Testing nine moments of four fermion modes

The c are fermion operators, and n = c†c. Does any state have these means?
  (a) ⟨n₁⟩ = 0.5, ⟨n₃⟩ = 0.96, ⟨n₁n₂⟩ = 0.26, ⟨n₁n₃⟩ = 0.3, ⟨n₁n₄⟩ = 0.44, ⟨n₂n₃⟩ = 0.2, ⟨n₃n₄⟩ = 0.36, ⟨n₂c†₁c₃⟩ = 0.2, ⟨c†₁c†₄c₃c₂⟩ = −0.5
  (b) ⟨n₁⟩ = 0.1, ⟨n₃⟩ = 0.5, ⟨n₁n₂⟩ = 0, ⟨n₁n₃⟩ = 0.1, ⟨n₁n₄⟩ = 0, ⟨n₂n₃⟩ = 0.4, ⟨n₃n₄⟩ = 0, ⟨n₂c†₁c₃⟩ = 0.2, ⟨c†₁c†₄c₃c₂⟩ = 0.1
  (c) ⟨n₁⟩ = 0.48, ⟨n₃⟩ = 0.28, ⟨n₁n₂⟩ = 0.08, ⟨n₁n₃⟩ = 0.08, ⟨n₁n₄⟩ = 0.32, ⟨n₂n₃⟩ = 0.02, ⟨n₃n₄⟩ = 0.18, ⟨n₂c†₁c₃⟩ = −0.04, ⟨c†₁c†₄c₃c₂⟩ = 0.08
  (d) ⟨n₁⟩ = 0.7, ⟨n₃⟩ = 0.75, ⟨n₁n₂⟩ = 0.45, ⟨n₁n₃⟩ = 0.2, ⟨n₁n₄⟩ = 0.05, ⟨n₂n₃⟩ = 0.15, ⟨n₃n₄⟩ = 0.2, ⟨n₂c†₁c₃⟩ = 0.35, ⟨c†₁c†₄c₃c₂⟩ = −0.25

(a) For A = x₁·n₁c₂ + x₂·c†₁c₃c₂ + x₃·c†₃c₄c₁ with real x, every state has ⟨A†A + AA†⟩ = xᵀMx ≥ 0 (the T2 condition). Here Mᵢⱼ is the real part of ⟨Oᵢ†Oⱼ + OⱼOᵢ†⟩, for the operators O in A. The given means are real, so the adjoint of each operator has the same mean:
  M₁₁ = ⟨n₁⟩; M₁₂ = ⟨n₂c†₁c₃⟩; M₁₃ = −⟨c†₁c†₄c₃c₂⟩
  M₂₂ = ⟨n₁⟩ − ⟨n₁n₂⟩ − ⟨n₁n₃⟩ + ⟨n₂n₃⟩; M₂₃ = 0
  M₃₃ = ⟨n₃⟩ − ⟨n₁n₃⟩ + ⟨n₁n₄⟩ − ⟨n₃n₄⟩
With the given numbers, M = [[0.5, 0.2, 0.5], [0.2, 0.14, 0], [0.5, 0, 0.74]]. No principal 2 × 2 minor is negative. Completing squares,
  50xᵀMx = (1/7)(10x₁ + 7x₂)² + (25/21)(3x₁ + 7x₃)² − (64/3)x₃².

The squared forms are independent, so a negative coefficient makes xᵀMx negative for some x, and no state has these means. For example, A = n₁c₂ − c†₁c₃c₂ − c†₃c₄c₁ demands 2⟨n₁⟩ + ⟨n₃⟩ − ⟨n₁n₂⟩ − 2⟨n₁n₃⟩ + ⟨n₁n₄⟩ + ⟨n₂n₃⟩ − ⟨n₃n₄⟩ − 2⟨n₂c†₁c₃⟩ + 2⟨c†₁c†₄c₃c₂⟩ ≥ 0, but 2·0.5 + 0.96 − 0.26 − 2·0.3 + 0.44 + 0.2 − 0.36 − 2·0.2 + 2·(−0.5) = −0.02.

(b) With the given numbers, M = [[0.1, 0.2, −0.1], [0.2, 0.4, 0], [−0.1, 0, 0.4]]. Completing squares,
  10xᵀMx = (x₁ + 2x₂)² + (1/4)(−x₁ + 4x₃)² − (1/4)x₁².

No state has these means: A = 3n₁c₂ − c†₁c₃c₂ + c†₃c₄c₁ demands 10⟨n₁⟩ + ⟨n₃⟩ − ⟨n₁n₂⟩ − 2⟨n₁n₃⟩ + ⟨n₁n₄⟩ + ⟨n₂n₃⟩ − ⟨n₃n₄⟩ − 6⟨n₂c†₁c₃⟩ − 6⟨c†₁c†₄c₃c₂⟩ ≥ 0, but 10·0.1 + 0.5 − 2·0.1 + 0.4 − 6·0.2 − 6·0.1 = −0.1.

(c) With the given numbers, M = [[0.48, −0.04, −0.08], [−0.04, 0.34, 0], [−0.08, 0, 0.34]]. Completing squares,
  50xᵀMx = (1/17)(−2x₁ + 17x₂)² + (1/17)(−4x₁ + 17x₃)² + (388/17)x₁².

No square has a negative coefficient, which proves nothing by itself. But the means are those of 2|1100⟩ + 2|1010⟩ + 4|1001⟩ + |0110⟩ + 4|0101⟩ + 3|0011⟩ (created in the order of the modes), of squared norm 50.

(d) With the given numbers, M = [[0.7, 0.35, 0.25], [0.35, 0.2, 0], [0.25, 0, 0.4]]. Completing squares,
  20xᵀMx = (1/4)(7x₁ + 4x₂)² + (1/28)(7x₁ + 20x₃)² − (44/7)x₃².

No state has these means: A = 2n₁c₂ − 3c†₁c₃c₂ − c†₃c₄c₁ demands 13⟨n₁⟩ + ⟨n₃⟩ − 9⟨n₁n₂⟩ − 10⟨n₁n₃⟩ + ⟨n₁n₄⟩ + 9⟨n₂n₃⟩ − ⟨n₃n₄⟩ − 12⟨n₂c†₁c₃⟩ + 4⟨c†₁c†₄c₃c₂⟩ ≥ 0, but 13·0.7 + 0.75 − 9·0.45 − 10·0.2 + 0.05 + 9·0.15 − 0.2 − 12·0.35 + 4·(−0.25) = −0.2.